BeB⁸⁺ at a bond length of 1, 5gδ state: a lower bound for an excited state, by cutting at its nodes

An electron moves around two fixed nuclei on the z axis: A, of charge 5, at z = −0.5, and B, of charge 4, at z = 0.5. The boron nucleus is A, not B. The electron's distances are a from A and b from B. In atomic units, without the constant Coulomb energy between A and B,
  H = −∇²/2 + V, with V = −5/a − 4/b.
Use the prolate spheroidal coordinates λ = a + b and μ = a − b, and let p = λ² − μ², so that λ ≥ 1, −1 ≤ μ ≤ 1 and V = 2μ/p − 18λ/p. The eigenfunctions with angular momentum 2 about the axis can be taken to be (x + iy)² times a function of λ times a function of μ. E is the energy of the one with no nodes in λ and two nodes in μ, named here by its united-atom limit. Numerically, E ≈ −1.63395 (computed). The task is to prove E ≥ −1.635 without a basis set.

With the factor (x + iy)² taken out, 0.5p(H + 1.635) acts as the sum of
  L = −(λ² − 1)∂²/∂λ² − 6λ∂/∂λ + 0.8175λ² − 9λ and
  M = −(1 − μ²)∂²/∂μ² + 6μ∂/∂μ + μ − 0.8175μ².
Let F be L's eigenvalue with no nodes, and G be M's with two nodes. If −1.635 is replaced by a higher energy, F + G falls, because p > 0, and it vanishes at E. So the claim is that F + G ≥ 0. Numerically F ≈ −13.6592 and G ≈ 13.6735, so the two lower bounds can afford to lose 0.0143 between them.

To bound an eigenvalue with n nodes, cut the range at any n points. Vanishing there is n conditions, so by the min–max principle the eigenvalue is at least the lowest of the pieces' own lowest eigenvalues, for functions that vanish at the cuts. Nothing is lost if the cuts are at the true nodes. By Barta's inequality, a piece's lowest eigenvalue is at least the infimum of w = Lφ/φ, or Mφ/φ, for any smooth φ that is positive inside it. Take φ to be exp(−S) times a factor that vanishes at the cuts, with separate coefficients in S on each piece. Each round works on one variable, and first tries moving its cuts, if any are free to move. If there are none, or that wins back too little of the loss, it adds a term instead. The terms to try are drawn at random from a short list, with some constants sized from the computed mean of λ. They are judged by the total over the pieces, since moving the cuts can share out a gain. Optimized values are only computed. The losses come from the printed numbers, as does the final percentage, which is rounded up.

λ needs no cut.
On λ ≥ 1, with φ = exp(−αλ),
  w = −α²(λ² − 1) + (6α − 9)λ + 0.8175λ².
The best choice is α ≈ 0.556, for which inf w ≈ −15.47.

First cut μ at the nodes of the united atom's spherical harmonic, μ = −0.38 and 0.38. With only μ in S, some piece has no bound (computed), so include μ² too.
On −1 ≤ μ ≤ −0.38, with φ = (−0.38 − μ) exp(−αμ − βμ²),
  w = 2β(1 − μ²) + (1 − 6α)μ − (12β + 0.8175)μ² − 2α(1 − μ²)/(−0.38 − μ) − 6μ/(−0.38 − μ) − 4βμ(1 − μ²)/(−0.38 − μ) − (1 − μ²)(α + 2βμ)².
The best choice is α ≈ 1.37 and β ≈ 0.274, for which inf w ≈ 12.79.
On −0.38 ≤ μ ≤ 0.38, with φ = (0.38 + μ)(0.38 − μ) exp(−αμ − βμ²),
  w = 2β(1 − μ²) + (1 − 6α)μ − (12β + 0.8175)μ² − (14μ² − 2)/((0.38 + μ)(0.38 − μ)) − 4αμ(1 − μ²)/((0.38 + μ)(0.38 − μ)) − 8βμ²(1 − μ²)/((0.38 + μ)(0.38 − μ)) − (1 − μ²)(α + 2βμ)².
The best choice is α ≈ 0.021 and β ≈ −0.050, for which inf w ≈ 13.74.
On 0.38 ≤ μ ≤ 1, with φ = (μ − 0.38) exp(−αμ − βμ²),
  w = 2β(1 − μ²) + (1 − 6α)μ − (12β + 0.8175)μ² + 2α(1 − μ²)/(μ − 0.38) + 6μ/(μ − 0.38) + 4βμ(1 − μ²)/(μ − 0.38) − (1 − μ²)(α + 2βμ)².
The best choice is α ≈ −1.38 and β ≈ 0.326, for which inf w ≈ 14.23.

Round 1. The bounds lose 1.8 on F and 0.88 on G, so work on F. The best S is about 0.56λ, for which w is −5.7, −10.9, −15.4, 7.9 and 196.4 at λ = 1.2, 2.6, 5.4, 12.4 and 26.1. Try another term in S:
  term | inf w
  ln(λ) | −13.721
  1/(1 + λ) | −14.071
  λ² | not tried, as it would send w to −∞ for large λ
  1/(5 + λ) | −13.844
  ln(5 + λ) | −14.509
Keep ln(λ), so that S = αλ + β ln(λ).

Round 2. The bounds lose 0.062 on F and 0.88 on G, so work on G. The lowest piece is −1 ≤ μ ≤ −0.38. A piece's level rises as it shrinks, so adjust the cuts numerically, towards equal bounds. Rounded, the new cuts are at μ = −0.4033 and 0.3605, and inf w on the pieces is 13.591, 13.597 and 13.591.

Round 3. The bounds lose 0.062 on F and 0.083 on G, so work on G. An attempt to move the cuts gains little. The piece whose bound is furthest below its own computed level is 0.3605 ≤ μ ≤ 1, where the best S is about −1.2611μ + 0.295μ², for which w is 22.332, 13.808, 13.606, 13.689 and 13.653 at μ = 0.39, 0.53, 0.68, 0.82 and 0.95. Try another term in S:
  term | inf w on each piece
  ln(1 + μ²) | 13.693, 13.599, 13.701
  μ⁶ | 13.673, 13.599, 13.678
  μ³ | 13.687, 13.597, 13.694
  1/(2 − μ) | 13.692, 13.597, 13.683
  ln(2 − μ) | 13.691, 13.597, 13.685
Keep ln(1 + μ²), which has the highest total, so that S = αμ + βμ² + γ ln(1 + μ²).

Round 4. The bounds lose 0.062 on F and 0.075 on G, so work on G. The lowest piece is −0.4033 ≤ μ ≤ 0.3605. A piece's level rises as it shrinks, so adjust the cuts numerically, towards equal bounds. Rounded, the new cuts are at μ = −0.40267 and 0.35954, and inf w on the pieces is 13.6706, 13.6702 and 13.6706.

Round 5. The bounds lose 0.062 on F and 0.0033 on G, so work on F. The best S is about 0.8829λ − 1.805 ln(λ), for which w is −13.714, −13.598, −13.719, −12.300 and 0.804 at λ = 1.2, 2.6, 5.4, 12.4 and 26.1. Try another term in S:
  term | inf w
  1/(5 + λ) | −13.6609
  1/λ | −13.6612
  1/(1 + λ) | −13.6814
Keep 1/(5 + λ), so that S = αλ + β ln(λ) + γ/(5 + λ).

The bounds are now about −13.6609 and 13.6702, whose sum is safely positive. So it is enough to prove F ≥ −13.666 and G ≥ 13.666. On each piece, try subsets of the terms, and keep the fewest that leave room for rounding. Round their coefficients one at a time, optimizing the rest again. With these rounded coefficients, each piece's inequality is one for a polynomial on an interval, and is proved by Bernstein subdivision:
  λ ≥ 1: φ = exp(−S) with S = 0.8935λ − 1.66 ln(λ) + 4/(5 + λ) gives w ≥ −13.666
  −1 ≤ μ ≤ −0.40267: φ = (−0.40267 − μ) exp(−S) with S = 2.154μ + 0.22μ² + 0.8 ln(1 + μ²) gives w ≥ 13.666
  −0.40267 ≤ μ ≤ 0.35954: φ = (0.35954 − μ)(0.40267 + μ) exp(−S) with S = 0.1μ − 0.038μ² gives w ≥ 13.666
  0.35954 ≤ μ ≤ 1: φ = (μ − 0.35954) exp(−S) with S = −1.81μ + 0.21μ² + 0.7 ln(1 + μ²) gives w ≥ 13.666
Hence F + G ≥ 0, and E ≥ −1.635, which is within 0.065% of the computed E.